Is there a bond in the 7gσ state of OH⁸⁺?

An electron in ℝ³ has H = −½Δ − 8/r_A − 1/r_B in atomic units, with A and B fixed R apart. In ξ = (r_A+r_B)/R and η = (r_B−r_A)/R, the level that becomes 7g in the united atom, 7gσ, has axial angular momentum m = 0, 2 nodes in ξ and 4 nodes in η. With its energy E(R), does W = E + 8/R have a well, or dip under its limit at infinite R?

Bounds are rounded outwards (lower ones down, upper ones up), with distances after "good to" rounded up. The percentage and the limit on t come from the printed numbers, and are rounded down.

3sσ, 4pσ, 5dσ, 6fσ and 7gσ never cross, so at large R they end at −32/9 (n = 3 on A), −2 (n = 4 on A), −32/25 (n = 5 on A), −8/9 (n = 6 on A) and −32/49 (n = 7 on A), 7gσ with parabolic numbers n₁ = 2, n₂ = 4. There W ≈ −32/49 + 7/R − 21/(8R²) + 147/(16R³) (uncertified), which repels at long range through the charges 1 and 7 of the fragments.

With E = −2p²/R², 2r_Ar_B(H−E) is the sum of X = −∂(ξ²−1)∂ + p²(ξ²−1) − 9Rξ on ξ > 1 and Y = −∂(1−η²)∂ + p²(1−η²) − 7Rη on |η| < 1. X's third eigenvalue α and Y's fifth β grow with p and cancel at the level, so 7gσ lies above a trial energy exactly when α + β > 0 there. On Laguerre and Legendre series, X and Y are diagonal plus a sum of squares. Dropping the squares beyond a cut gives exact floors under α and β, and zeroing the coefficients beyond it gives ceilings. At R = 10, cuts at N Laguerre and L Legendre terms give:
N | L | W ≥ | W ≤ | above −32/49?
4 | 6 | −1.115 | 0.279 | undecided
4 | 8 | −0.607 | 0.171 | yes
4 | 10 | −0.184 | 0.086 | yes
4 | 12 | −0.004 | 0.048 | yes
5 | 14 | 0.032 | 0.035 | yes

By the virial theorem the product RE falls as R grows, with slope −⟨−½Δ⟩. So a floor under E at R keeps W ≥ −32/49 inwards as far as (RE + 8)/(−32/49). From R = 60:
E(60) ≥ −0.671, so RW ≥ 60×(−0.671) + 8 = −32.26, good to 50.
E(50) ≥ −0.675, so RW ≥ 50×(−0.675) + 8 = −25.75, good to 40.
E(40) ≥ −0.68, so RW ≥ 40×(−0.68) + 8 = −19.2, good to 30.
E(30) ≥ −0.689, so RW ≥ 30×(−0.689) + 8 = −12.67, good to 20.
E(20) ≥ −0.709, so RW ≥ 20×(−0.709) + 8 = −6.18, good to 10.
E(10) ≥ −0.766, so RW ≥ 10×(−0.766) + 8 = 0.34, which isn't negative.
These 6 steps (80 ms) prove W ≥ −32/49 for all R ≤ 60. They exclude neither a well above −32/49 nor one beyond 60. The 7/R alone would allow steps of 7/(32/49) ≈ 10.7; the first is 10, and the shortest but the last 10.

At R = 10, E ≤ −0.7654 lies at least 0.112 under −32/49, which is at least 14% of the repulsion 8/10. Multiplying both charges by t and dividing R by t multiplies E by t² and the repulsion by t³, so 7gσ would dip under its limit for t < 0.14.